The magnetization curve of the spin-1 Heisenberg two-leg ladder with single-ion anisotropy

Each cell n ∈ ℤ has spins aₙ and bₙ of length 1 (ħ = 1), and

H = H₀ − h Sᶻ_total, with H₀ = Σₙ [aₙ·aₙ₊₁ + bₙ·bₙ₊₁ + aₙ·bₙ − 0.25 [(aᶻₙ)² + (bᶻₙ)²]].

Bound M, the ground state's Sᶻ per cell, for h ≥ 0.

Bounds on energies, M and h are rounded outwards (lower ones down, upper ones up). Widths come from the printed bounds.

Let e(h) be the ground-state energy per cell. At h = 1.5, the translates of

K = a₁·a₂ + b₁·b₂ + 0.5 a₁·b₁ + 0.5 a₂·b₂ − 0.125 (aᶻ₁)² − 0.125 (aᶻ₂)² − 0.125 (bᶻ₁)² − 0.125 (bᶻ₂)² − 0.75 aᶻ₁ − 0.75 aᶻ₂ − 0.75 bᶻ₁ − 0.75 bᶻ₂

add up to H. The lowest sectors of K begin at −3.383 for total Sᶻ = −1 (16 states), −4.9882 for 0 (19), −4.883 for 1 (16) and −4.095 for 2 (10). So e(1.5) ≥ −4.989.

Below, L ≤ e comes in the same way from clusters of up to six spins, with the best added operator that cancels between translates. These are separate certificates, which are not printed, and L(1.5) = −4.427 improves on the bound from K. A matrix-product state with ⟨H₀⟩ ≤ ε and magnetization m (both rounded safely) gives e ≤ U = ε − hm, rounded up. Reversing all spins shows that M ≥ 0 for h > 0. A ground state at h is a trial state at h′, so (h′ − h)M ≤ U(h) − L(h′), and the best h′ on each side gives the last column. A cluster certificate proves M = 2 for h > 5.751.

h | ε | m | U | L | proved M
0 | −4.1405 | 0 | −4.1405 | −4.27 | within ±0.16
0.5 | −4.1405 | 0 | −4.1405 | −4.275 | 0 to 0.29
1 | −3.9716 | 0.1847 | −4.1563 | −4.3 | 0 to 0.50
1.5 | −3.7547 | 0.3589 | −4.293 | −4.427 | 0.01 to 0.69
2 | −3.4602 | 0.5272 | −4.5146 | −4.654 | 0.21 to 0.83
2.5 | −3.0772 | 0.6974 | −4.8207 | −4.976 | 0.39 to 1.02
3 | −2.6007 | 0.8706 | −5.2125 | −5.342 | 0.55 to 1.16
3.5 | −2.0256 | 1.0475 | −5.6918 | −5.836 | 0.71 to 1.35
4 | −1.346 | 1.2287 | −6.2608 | −6.367 | 0.91 to 1.49
4.5 | −0.5552 | 1.4147 | −6.9213 | −7.033 | 1.10 to 1.66
5 | 0.3564 | 1.6065 | −7.6761 | −7.75001 | 1.30 to 1.82
5.5 | 1.4341 | 1.8116 | −8.5297 | −8.584 | 1.55 to 1.95
6 | 2.5 | 2 | −9.5 | −9.5 | 2

The trial states stay at m ≈ 0 from h = 0 to 0.5, but with U − L up to 0.1345 there, M is held only loosely. The trial state at h = 0 has, averaged over n, ⟨aₙ·aₙ₊₁⟩ = −1.224, ⟨bₙ·bₙ₊₁⟩ = −1.224, ⟨aₙ·bₙ⟩ = −1.278, ⟨(aᶻₙ)²⟩ = 0.829 and ⟨(bᶻₙ)²⟩ = 0.829.

At h = 0.5, the rows 0 and 1.5 give (−4.27 + 4.1405)/0.5 ≤ M ≤ (−4.1405 + 4.427)/1. That interval depends on the cluster (a run of sites in the order a₁, b₁, a₂, …) as follows.

best of up to three clusters of each length, by the sum of both L | L(0) | L(1.5) | M(0.5) | width, as a part of saturation | time
a₁…b₂ | −4.989 | −4.989 | 0 to 0.85 | 43% | 0.09 s
a₁…a₃ | −4.502 | −4.631 | 0 to 0.50 | 25% | 0.2 s
first table (up to 6 spins) | −4.27 | −4.427 | 0 to 0.29 | 15% | 2 s

The rounded table can't prove an exactly flat plateau, but it limits how wide one can be. A state of magnetization M has ⟨H₀⟩ ≥ L + hM for every row of the first table. To be a ground state it must lie at or below every trial energy, which is possible only between the fields listed here for chosen values of M.

M | ⟨H₀⟩ ≥ | lowest h | highest h
0 | −4.27 | 0 | (−3.7547 + 4.27)/0.3589 ≤ 1.44
1 | −2.336 | (−2.336 + 3.0772)/(1 − 0.6974) ≥ 2.44 | (−0.5552 + 2.336)/(1.4147 − 1) ≤ 4.30